Bosons with frustrated hopping on the triangular tube at filling 1/2

Each site of the infinite triangular tube (three legs, joined by a triangle of rungs at every step) holds any number of bosons, n = b†b. A site has 2 leg bonds and 2 rung bonds.
H = Σ_leg K_ij + ½ Σ_rung K_ij + Σ u_i, with K_ij = b_i†b_j + h.c. and u = 15n(n − 1).
Bound e, the lowest energy per site at mean density ⟨n⟩ = 1/2.

Bounds and percentage ranges are rounded outwards (lower ends down, upper ends up). Gaps and other percentages come from the printed numbers.

Anderson's bound writes H as a sum of overlapping cluster Hamiltonians h, each at least its lowest level. Single bonds need no chemical potential here. Each h conserves N = Σ n, so small N can be diagonalized (levels at or near the minimum are rounded down, to certified floors). For the tail of large N, h is bounded by a sum of one-site floors, since ±K_ij ≤ n_i + n_j.
A leg bond has h = K₁₂ + (1/3)(u₁ + u₂). On |0, 2⟩, |1, 1⟩, |2, 0⟩ it is [10, √2, 0; √2, 0, √2; 0, √2, 10]. For N = 0…2 the lowest levels are 0, −1.0001, −0.385. For whole n the floor is 5n² − 6n ≥ 9n − 10 on each end, so h ≥ 9N − 20, which is at least 7 from N = 3 on.
A rung bond has 1/2 times the h of a leg bond.
So e ≥ −1.0001 − 0.5001 ≥ −1.501.

For the star of bonds around a site, let h be 0.51u + 0.23n at the centre, plus the mean of 0.32u + 0.15n + K over its 2 leg neighbours, plus the mean of 0.17u + 0.06n + 0.5K over its 2 rung neighbours. For N = 0…5 the lowest levels are 0, −0.647, −0.8023, −0.801, −0.644, 0.049. For whole n the floor is 7.65n² − 8.92n ≥ 2n − 3.27 on the centre, 2.4n² − 2.825n ≥ 2n − 2.425 on each of 2 tips and 1.275n² − 1.495n ≥ 2n − 2.22 on each of 2 tips, so h ≥ 2N − 12.56, which is at least −0.56 from N = 6 on. The stars add up to H with u replaced by u + 0.44n, so e ≥ −0.22 − 0.8023 ≥ −1.023.

Trial states bound e from above. The best Gutzwiller product of one-site states that was found has probabilities P(0), P(1), … ≈ 0.502, 0.496, 0.002, <0.001, … with |⟨b⟩| = 0.54; its phases are optimized over a 6-site cell. From its unrounded amplitudes, on-site energy 0.055 and hopping −0.7338 give e ≤ −0.678. Products of clusters of 2 sites, holding 1/2 of the leg bonds, give −0.717. Matrix-product states of bond dimension 2, 4, 8 and 12 give −0.688, −0.742, −0.766 and −0.773.

In the table, a cluster's bonds first have equal weights within a class, each with its share of its ends. Then each u, n and bond gets its own weight. The chemical potential is optimized for every entry. Sectors up to the listed N (lower for a row's smaller clusters) are certified one by one. A star's rim is the bonds among its tips. Gaps from the reweighted bounds to −0.773 are relative to T = 0.824, the size of the hopping energy in the matrix-product state.
clusters | sites | N ≤ | states in the largest sector | e ≥ (equal) | e ≥ (reweighted) | gap | seconds
bonds | 2, 2 | 24 | 25 | −1.501 | −1.501 | 88% | 0.3
pairs of adjacent bonds of one class | 3, 3 | 5 | 21 | −1.130 | −1.130 | 43% | 0.2
triangles + leg bonds | 3, 2 | 5 | 21 | −1.175 | −1.170 | 48% | 0.2
4-rings | 4 | 6 | 84 | −1.168 | −1.168 | 48% | 0.07
stars | 5 | 8 | 495 | −1.022 | −1.022 | 30% | 0.6
stars with their rims | 5 | 8 | 495 | −0.922 | −0.882 | 13% | 0.9
sections 2 sites long | 6 | 9 | 2002 | −1.068 | −1.068 | 36% | 3

Once averaged over the lattice's symmetries, a state has the same ⟨n⟩, ⟨u⟩ and ⟨K⟩ throughout each class, and reweighting exploits that. The optimum of the equally weighted stars with their rims has these uncertified averages:
part | averages | its best share of the class's u or K
α: 1 site of degree 4 | ⟨n⟩ = 0.49, ⟨u⟩ = 0.039 | 0.48
β: 2 sites of degree 1 | ⟨n⟩ = 0.52, ⟨u⟩ = 0.061 | 0.37
γ: 2 sites of degree 2 | ⟨n⟩ = 0.50, ⟨u⟩ = 0.025 | 0.15
2 leg bonds α–β | ⟨K⟩ = −0.78 | 1.00
2 rung bonds α–γ | ⟨K⟩ = −0.04 | 0.75
1 rung bond γ–γ | ⟨K⟩ = −1.00 | 0.25
After reweighting, ⟨u⟩ = 0.052 on sites, ⟨K⟩ = −0.78 on leg bonds and ⟨K⟩ = −0.31 on rung bonds. Leaving the weights of n, of u or of the bonds unoptimized gives −0.891, −0.883 or −0.920. With all weights free, also making equivalent sites agree on every P(n) up to n = 4 adds nothing visible. At the reweighted optimum (−0.882) the 5-site cluster has N = 2 and 3 with weights 0.50 and 0.50, and P(n) ≈ 0.502, 0.496, 0.002, <0.001, … on a site of degree 4, against 0.502, 0.496, 0.002, <0.001, … in the matrix-product state. Thus −0.882 ≤ e ≤ −0.773, and the Gutzwiller bound is too high by 11% to 25% of T.

With the hopping scaled by s, using reweighted stars with their rims:
s | e ≥ | Gutzwiller e ≤ | its largest |⟨b⟩|
1/4 | −0.210 | −0.159 | 0.51
1/2 | −0.427 | −0.325 | 0.52
3/4 | −0.651 | −0.498 | 0.53
5/4 | −1.118 | −0.865 | 0.55
3/2 | −1.359 | −1.059 | 0.56
2 | −1.856 | −1.467 | 0.58
As e is concave in s, the true hopping energy at s = 1 is at least (−1.856 + 0.773)/1 = −1.083 and at most (−0.773 + 0.21)/0.75 < −0.750.